How low can the lattice energy of rigid-ion Li₂WS₄ be, over all crystal structures?

Ions are modelled as classical hard spheres with central point charges: Li⁺ of radius 0.75 Å, W⁶⁺ of radius 0.6 Å and S²⁻ of radius 1.85 Å. Two ions that don't overlap have the energy Z_i Z_j/r, with r in Å, so the unit is e²/(4πε₀ Å), about 14.4 eV. The radii only define a model, which needn't reproduce a real compound. Bound E₀, the infimum of the Ewald energy per formula unit over all periodic arrangements with the composition Li₂WS₄, at any density and with any cell.

Bounds are rounded outwards (lower ones down, upper ones up), and the separate crystals' energies up. Gaps come from the printed bounds, as does the final percentage saved, which is rounded up.

Onsager spreads each charge over its ion's surface. By Newton's theorem no pair energy changes, and the total with the self-energies Z²/(2R) is a nonnegative field energy. So E₀ ≥ −(2/0.75 + 36/0.6 + 16/1.85)/2 ≈ −(2.6667 + 60 + 8.6486)/2 ≥ −35.7. Shells of like sign may overlap, since that only lowers their repulsion. So the cations' shells can grow by δ if the anions' shrink by δ. The best δ solves 2/(0.75 + δ)² + 36/(0.6 + δ)² = 16/(1.85 − δ)², and δ = 0.88 gives E₀ ≥ −(2/1.63 + 36/1.48 + 16/0.97)/2 ≈ −(1.227 + 24.3243 + 16.4948)/2 ≥ −21.03.

The contact distances are Li–Li 1.5, Li–W 1.35, Li–S 2.6, W–W 1.2, W–S 2.45, S–S 3.7, and the radius ratios are 0.41 and 0.32. Each structure type (or its antitype) below has its free parameters tuned within a range and is shrunk until ions touch. Only the nearest shells are listed.
type | S around Li | S around W | touching, to 0.5% | volume (Å³) | E, at most
K₂NiF₄ (c/a = 3.02) | 1 at 2.61, 4 at 3.71 | 6 at 2.61–2.62, 16 at 5.86 | Li–S, S–S | 217 | −15.27
spinel | 6 at 2.70, 2 at 4.67 | 4 at 2.45, 12 at 4.56 | W–S | 165 | −14.92
The first is I4/mmm with a = 5.241 and c/a = 3.021, Li at (0, 0, 0.33), W at (0, 0, 0), S at (0, 1/2, 0) and (0, 0, 0.165). Separate crystals, Li₂S (fluorite type, −1.937) + WS₃ (ReO₃ type, −13.689), give −15.62, which is lower.
The K₂NiF₄ type lies 5.76 above the better smearing bound. No shells overlap in it, so all of that is field energy.

More generally, replace each pair energy by a smooth h_ij(r) that is no larger beyond contact. If the matrix of Fourier transforms ĥ_ij(k) is positive semidefinite, the sum of h over all pairs and self-pairs is a sum of squares over k, so E₀ ≥ −[2h_LiLi(0) + h_WW(0) + 4h_SS(0)]/2. A semidefinite program takes h_ij as a Gaussian-smoothed pair energy plus a polynomial in r² times a Gaussian, and interval arithmetic verifies it. Its dual is the relaxed optimum, a set of neighbour shells (uncertified, and counted only above 0.02 neighbours) that no crystal need have. Gaps are relative to the best lattice energy found.
method | S touching Li | S touching W | h_LiLi(0), h_WW(0), h_SS(0) | lower bound | gap | seconds (per Gaussian width)
ionic radii | – | – | 1.333, 60.000, 2.162 | −35.7 | 129% | –
shifted radii | – | – | 0.613, 24.324, 4.124 | −21.03 | 35% | –
degree 3 | 1.28 | 7.76 | 0.444, 17.136, 4.232 | −17.48 | 12% | 0.6
degree 7 | 1.17 | 7.1 | 0.448, 17.263, 3.959 | −17.00 | 8.8% | 0.9
degree 15 | 1.16 | 7.03 | 0.4484, 17.2990, 3.9314 | −16.97 | 8.6% | 1.9
degree 23 | 1.16 | 7.03 | 0.448, 17.300, 3.930 | −16.96 | 8.6% | 3.0
So −16.96 ≤ E₀ ≤ −15.62.

nearest shells | relaxed optimum | K₂NiF₄ type
Li around Li | 6.58 at 6.18, 0.72 at 8.01 | 4 at 4.49, 4 at 5.24
W around Li | 1.33 at 4.86, 1.1 at 7.82 | 4 at 4.58, 1 at 5.22
S around Li | 1.16 at 2.60, 4.55 at 5.24 | 1 at 2.61, 4 at 3.71
W around W | 7.83 at 4.72, 6.74 at 5.86 | 4 at 5.24, 4 at 7.41
S around W | 7.03 at 2.45, 29.2 at 5.09 | 6 at 2.61–2.62, 16 at 5.86
S around S | 12.3 at 3.70, 13.2 at 5.64 | 6 at 3.70–3.71, 2 at 4.58
Without the hard cores between like charges, the bound falls to −18.85, and the optimum has S–S pairs at 2.58.

So forming Li₂WS₄ from the separate crystals above can save at most 8.6% of their lattice energy.